Proving Temple's hypothesis for ¹A₁, ³B₂ and ³A₁ in CH₂⁶⁺ (isosceles triangle with apex angle 120°, R = 0.6 bohr)

Two electrons move in the continuum around fixed nuclei: H(1) and H(2) are each a distance R from C, at an angle of 120°, where R = 0.6. In atomic units Ĥ = h₁ + h₂ + 1/r₁₂, with h = −∇²/2 − 1/r_H(1) − 6/r_C − 1/r_H(2). Energies omit the nuclear repulsion, 2·6/0.6 + 1/1.039 ≈ 20.962. The point group is C2v, with H(1) at (0, 0.52, −0.23), C at (0, 0, 0.07) and H(2) at (0, −0.52, −0.23). In each of the sectors ¹A₁ (totally symmetric), ³B₂ (transforming like y) and ³A₁, the levels are E₀ ≤ E₁ ≤ …, with each multiplet counted once. How much repulsion must a bound on E₁ keep for Temple's inequality to bound E₀?

Bounds are rounded outwards (lower ones and ρ down, upper ones up). Gaps and widths come from the printed numbers, and the gaps are rounded up.

For a normalized ψ of K symmetrized correlated Gaussians, λ = ⟨Ĥ⟩ is an upper bound and r = (Ĥ − λ)ψ is the residual. If λ < ρ ≤ E₁, then (Ĥ − E₀)(Ĥ − ρ) ≥ 0, which gives Temple's E₀ ≥ λ − ‖r‖²/(ρ − λ). Even with half its kinetic energy, h is certified to stay above −41. So with T the electrons' kinetic energy and any s > 0, Ĥ + c ≥ (T + s)/2 for c = 82 + s/2. Dividing the product by Ĥ + c discounts the residual's short wavelengths, and gives the weighted bound E₀ ≥ λ − μ(ρ + c)/(ρ − λ) for a certified μ ≥ 2⟨r|(T + s)⁻¹|r⟩. Both norms are rounded up far enough to cover the rounding of λ.

The states of h below −1.63 are counted by the eigenvalues above 1 of its Birman–Schwinger kernel. Expanding that in 1950 Sturmians, with a bound on the rest, shows that eigenvalue number 31 is at most 0.896, so there are only 30: 13×a₁ + 7×b₂ + 7×b₁ + 3×a₂. Gaussian orbitals |i⟩ approximate those, and 3×b₁ + 6×a₁ + 3×b₂ + a₂ more, marked °, allow for correlation. Bounds on their residuals prove h ≥ Σ eᵢ|i⟩⟨i| − 1.63(1 − P), where P projects on all 43. These are the main ones used below, with their radius about the centre of charge, their mean inverse distance from each kind of centre (which shows where they sit) and their e:

orbital | √⟨r²⟩ | ⟨1/r_H(1)⟩ | ⟨1/r_C⟩ | e
1a₁ | 0.295 | 1.68 | 6.00 | −21.343
1b₂ | 0.751 | 1.78 | 1.73 | −7.722
2a₁ | 0.785 | 1.62 | 1.81 | −7.500
3a₁ | 0.95 | 1.04 | 1.67 | −6.478
4a₁ | 1.4 | 0.99 | 0.90 | −3.692
2b₂ | 1.4 | 0.95 | 0.92 | −3.644
3b₂ | 1.8 | 0.79 | 0.81 | −3.421
6a₁ | 1.7 | 0.75 | 0.83 | −3.376
7a₁ | 2.0 | 0.58 | 0.79 | −3.087
4b₂ | 2.6 | 0.53 | 0.51 | −2.040
5b₂ | 2.5 | 0.51 | 0.50 | −2.021
13a₁ | 3.5 | 0.37 | 0.46 | −1.798
14a₁° | 1.9 | 1.05 | 1.27 | −0.436
15a₁° | 1.7 | 1.49 | 1.37 | −0.300
9b₂° | 1.2 | 1.79 | 1.71 | 0.024
18a₁° | 0.56 | 1.87 | 4.37 | 7.244

Without repulsion a configuration has its bare energy, the sum of its e. A state with an electron outside P is only known to lie above −21.343 − 1.63 = −22.973, a ceiling on every bound from these orbitals. Bazley's projection restores part of the repulsion: by Cauchy–Schwarz, 1/r₁₂ is at least the operator that is (Q r₁₂ Q)⁻¹ on a set Q of configurations and 0 elsewhere, so that replacement lowers every level. A bound is set either by an eigenvalue of the matrix inside Q or by something left outside. Q starts from the lowest two configurations. Each later step adds the lowest one outside if that holds the bound down, and otherwise the one that gains most at that step. The first few give a certificate: with their bare energies D on a diagonal and a rounded matrix M ≥ Q r₁₂ Q, completing squares in D + M⁻¹ − x leaves as many negative ones as there are eigenvalues below x. That is done with the exact M⁻¹ and shown rounded, without terms under 0.0005, and rounding M and x can leave it a little below the table's row for the same configurations. The conclusions use each table's last row, and not these short certificates. Each table also shows how far below λ the two bounds on E₀ fall with that ρ, rounded up.

¹A₁ has 19·20/2 (a₁⊗a₁) + 10·11/2 (b₂⊗b₂) + 10·11/2 (b₁⊗b₁) + 4·5/2 (a₂⊗a₂) = 310 configurations. With K = 128 (25 s), λ = −39.0805974, ‖r‖² = 5.93, s = 20, c = 92 and μ = 3.93×10⁻⁶.

added to Q | its bare energy | ρ set by | ρ | ρ − λ | Temple gap | weighted gap
nothing |  | 1a₁ 2a₁ | −28.843 | 10.2375974 | 0.580 | 0.0000243
(1a₁)² | −21.343 − 21.343 = −42.686 | 1a₁ 2a₁ | −28.843 | 10.2375974 | 0.580 | 0.0000243
1a₁ 2a₁ | −21.343 − 7.500 = −28.843 | 1a₁ 3a₁ | −27.821 | 11.2595974 | 0.527 | 0.0000225
1a₁ 3a₁ | −21.343 − 6.478 = −27.821 | Q's matrix | −27.518 | 11.5625974 | 0.513 | 0.0000220
1a₁ 6a₁ | −21.343 − 3.376 = −24.719 | Q's matrix | −27.482 | 11.5985974 | 0.512 | 0.0000219
1a₁ 18a₁° | −21.343 + 7.244 = −14.099 | Q's matrix | −27.458 | 11.6225974 | 0.511 | 0.0000219
1a₁ 15a₁° | −21.343 − 0.300 = −21.643 | Q's matrix | −27.435 | 11.6455974 | 0.510 | 0.0000218
all 310 |  | Q's matrix | −27.236 | 11.8445974 | 0.501 | 0.0000215

Dropping the repulsion already gives ρ > λ. For the first three, with x = −27.52:

rows of M | rows of M⁻¹, to four decimals | diagonal of D + M⁻¹ − x
0.365  −0.077  −0.087 | 2.8571  0.2591  0.2631 | −12.3089
−0.077  0.774  0.074 | 0.2591  1.3261  −0.0867 | 0.0031
−0.087  0.074  0.872 | 0.2631  −0.0867  1.1804 | 0.8794

The quadratic form is about −12.309(v₁ − 0.021v₂ − 0.021v₃)² + 0.885(v₃ − 0.092v₂)² + 0.0011v₂². Outside Q nothing is below 1a₁ 4a₁ at −25.035, so E₁ ≥ −27.52, against the table's −27.518.

³B₂ has 19·10 (a₁⊗b₂) + 10·4 (b₁⊗a₂) = 230 configurations. With K = 256 (75 s), λ = −27.579921, ‖r‖² = 3.97, s = 20, c = 92 and μ = 7.21×10⁻⁶.

added to Q | its bare energy | ρ set by | ρ | ρ − λ | Temple gap | weighted gap
nothing |  | 1a₁ 2b₂ | −24.987 | 2.592921 | 1.54 | 0.000187
1a₁ 1b₂ | −21.343 − 7.722 = −29.065 | 1a₁ 2b₂ | −24.987 | 2.592921 | 1.54 | 0.000187
1a₁ 2b₂ | −21.343 − 3.644 = −24.987 | 1a₁ 3b₂ | −24.764 | 2.815921 | 1.41 | 0.000173
1a₁ 3b₂ | −21.343 − 3.421 = −24.764 | Q's matrix | −24.222 | 3.357921 | 1.19 | 0.000146
1a₁ 4b₂ | −21.343 − 2.040 = −23.383 | Q's matrix | −24.205 | 3.374921 | 1.18 | 0.000145
1a₁ 9b₂° | −21.343 + 0.024 = −21.319 | Q's matrix | −24.182 | 3.397921 | 1.17 | 0.000144
1a₁ 5b₂ | −21.343 − 2.021 = −23.364 | Q's matrix | −24.171 | 3.408921 | 1.17 | 0.000144
all 230 |  | Q's matrix | −24.151 | 3.428921 | 1.16 | 0.000143

Dropping the repulsion already gives ρ > λ. For the first three, with x = −24.223:

rows of M | rows of M⁻¹, to four decimals | diagonal of D + M⁻¹ − x
0.776  −0.034  −0.202 | 1.3317  0.0323  0.1600 | −3.5103
−0.034  1.309  0.019 | 0.0323  0.7648  −0.0048 | 0.0008
−0.202  0.019  1.677 | 0.1600  −0.0048  0.6156 | 0.0746

The quadratic form is about −3.510(v₁ − 0.009v₂ − 0.046v₃)² + 0.0819(v₃ − 0.040v₂)² + 0.0010v₂². Outside Q nothing is below 1a₁ 4b₂ at −23.383, so E₁ ≥ −24.223, against the table's −24.222.

³A₁ has 19·18/2 (a₁⊗a₁) + 10·9/2 (b₂⊗b₂) + 10·9/2 (b₁⊗b₁) + 4·3/2 (a₂⊗a₂) = 267 configurations. With K = 256 (76 s), λ = −27.45130, ‖r‖² = 5.11, s = 20, c = 92 and μ = 2.02×10⁻⁵.

added to Q | its bare energy | ρ set by | ρ | ρ − λ | Temple gap | weighted gap
nothing |  | 1a₁ 3a₁ | −27.821 | −0.36970 | no bound | no bound
1a₁ 2a₁ | −21.343 − 7.500 = −28.843 | Q's matrix | −27.623 | −0.17170 | no bound | no bound
1a₁ 3a₁ | −21.343 − 6.478 = −27.821 | Q's matrix | −26.700 | 0.75130 | 6.81 | 0.00176
1a₁ 7a₁ | −21.343 − 3.087 = −24.430 | Q's matrix | −26.664 | 0.78730 | 6.50 | 0.00168
1a₁ 14a₁° | −21.343 − 0.436 = −21.779 | Q's matrix | −26.653 | 0.79830 | 6.41 | 0.00166
1a₁ 13a₁ | −21.343 − 1.798 = −23.141 | Q's matrix | −26.635 | 0.81630 | 6.26 | 0.00162
1a₁ 15a₁° | −21.343 − 0.300 = −21.643 | Q's matrix | −26.618 | 0.83330 | 6.14 | 0.00159
all 267 |  | Q's matrix | −26.550 | 0.90130 | 5.67 | 0.00147

In this order it takes two configurations to lift ρ above λ. For the first three, with x = −26.666:

rows of M | rows of M⁻¹, to four decimals | diagonal of D + M⁻¹ − x
0.820  −0.057  0.004 | 1.2250  0.0797  0.0082 | −0.9520
−0.057  0.902  −0.255 | 0.0797  1.1579  0.1566 | 0.0029
0.004  −0.255  1.884 | 0.0082  0.1566  0.5520 | 2.7880

The quadratic form is about 2.788(v₃ + 0.003v₁ + 0.056v₂)² − 0.952(v₁ − 0.083v₂)² + 0.0008v₂². Outside Q nothing is below 1a₁ 4a₁ at −25.035, so E₁ ≥ −26.666, against the table's −26.664.

Below, E₀ is enclosed by λ and the smallest gap. Separate Ritz calculations bound E₁ from above. The width of E₀'s enclosure is given relative to the ionization energy (the ion's ground energy, from a separate trial function, less this level's upper bound: −21.340 + 39.080 = 17.740 for ¹A₁, −21.340 + 27.579 = 6.239 for ³B₂, −21.340 + 27.451 = 6.111 for ³A₁).

sector | leading configurations of E₀ → E₁ (uncertified) | E₀ | width | E₁ | E₁ − E₀
¹A₁ | (1a₁)² (99%) → 1a₁ 2a₁ (97%) | [−39.0806189, −39.0805974] | 0.00012% | [−27.236, −27.166] | [11.844, 11.915]
³B₂ | 1a₁ 1b₂ (99%) → 1a₁ 2b₂ (96%) | [−27.580064, −27.579921] | 0.0023% | [−24.151, −24.124] | [3.428, 3.457]
³A₁ | 1a₁ 2a₁ (98%) → 1a₁ 3a₁ (97%) | [−27.45277, −27.45130] | 0.024% | [−26.55, −26.534] | [0.901, 0.919]

The second Ritz value of ψ's Gaussians, −26.944 in ¹A₁ and −23.999 in ³B₂, is above E₁ and would be a false ρ. The lowest triplet is ³B₂, as the same methods give ³A₁ ≥ −27.45277, ³B₁ ≥ −26.787 and ³A₂ ≥ −24.069.